Proving the ground-state spin of a dimer of σ-, π- and δ-bonded ions with six electrons as the crystal field varies

The cluster has eight orbitals and six electrons, with model parameters in eV:
- ion A: orbitals σ, π, π′ and δ at ε = 0, with π, π′ and δ raised by 0.5; U = 1.5, J = 0.3
- ion B: orbitals σ, π, π′ and δ at ε = −0.5, with π, π′ and δ raised by 0.5; U = 1.5, J = 0.3
Each atom has Σ εᵢnᵢ + U Σ nᵢ↑nᵢ↓, plus Kanamori's (U − 5J/2)nᵢnⱼ − 2J Sᵢ·Sⱼ + J(c†ᵢ↑c†ᵢ↓cⱼ↓cⱼ↑ + h.c.) for each pair of its orbitals. The hopping −t Σσ (c†ᵢσ cⱼσ + h.c.) has t = 0.8 for A(σ)–B(σ); t = 0.4 for A(π)–B(π) and A(π′)–B(π′); t = 0.1 for A(δ)–B(δ).

Let H(λ) be this Hamiltonian with λ eV added to the levels of A(σ) and B(σ). E(S) is the finite model's lowest energy with six electrons and total spin S. Which spin is lowest at each point of 1 ≤ λ ≤ 2?

Lower bounds are rounded down, intervals where the spin is proved are rounded inwards, and those that contain a crossing outwards. Percentages come from the printed intervals.

Values on a grid prove nothing in between, but each E is a minimum of functions linear in λ, and so is concave. It therefore lies above the chord through any two lower bounds, between their points, and below the straight line ⟨H(λ)⟩ of any one trial state, whose slope is that state's occupation of the raised orbitals. The lower bounds below come from verified Cholesky factorizations (the numbers of multiplets are 1176 for S = 0 and 420 for S = 2; 3.8 s in all), and the lines from the lowest state at each point, rounded upwards.

λ | E(0) ≥ | line above E(0) | E(2) ≥ | line above E(2) | other spins ≥
1 | 4.6441 | 4.5988 + 0.0454λ | 4.5497 | 3.549 + 1.0008λ | 4.5645
1.08 | 4.6468 | 4.6197 + 0.0253λ | 4.6297 | 3.549 + 1.0008λ | 4.6446
1.2 | 4.6491 | 4.6324 + 0.014λ | 4.7498 | 3.5491 + 1.0007λ | 4.7211
2 | 4.6535 | 4.6488 + 0.0025λ | 4.8823 | 4.8803 + 0.0011λ | 4.7249

The lines above E(0) from λ = 1.2 and 2 meet at λ ≈ 1.426, at a height of 4.6524. The nearest rival chord, under the other spins, is at 4.7222 there and clears both ends too, so S = 0 on that whole interval. Between λ = 1.08 and 1.2, the chord under E(0) minus the line 3.549 + 1.0008λ above E(2) goes from 0.016936 to −0.10086, which gives S = 2 from 1.08 up to 1.097. Between λ = 1.2 and 1.08, the chord under E(2) minus the line 4.6324 + 0.014λ above E(0) goes from 0.1006 to −0.01782, which gives S = 0 from 1.2 down to 1.099. The points were chosen one at a time, each near the middle of a long stretch that was still open. Using every interval's chords and the lines from its two ends, they decide this much:

point added | proved | share of the range left open
1 and 2 | S = 2 on (1, 1.01); S = 0 on (1.55, 2) | 54%
1.2 | S = 2 on (1, 1.067); S = 0 on (1.107, 2) | 4.0%
1.08 | S = 2 on (1, 1.09726); S = 0 on (1.09776, 2) | 0.050%

The quintet and the singlet cross somewhere in 1.09726 ≤ λ ≤ 1.09776. At λ = 1.08 their lines' slopes are 1.0008 and 0.0253, so raising λ favours the singlet.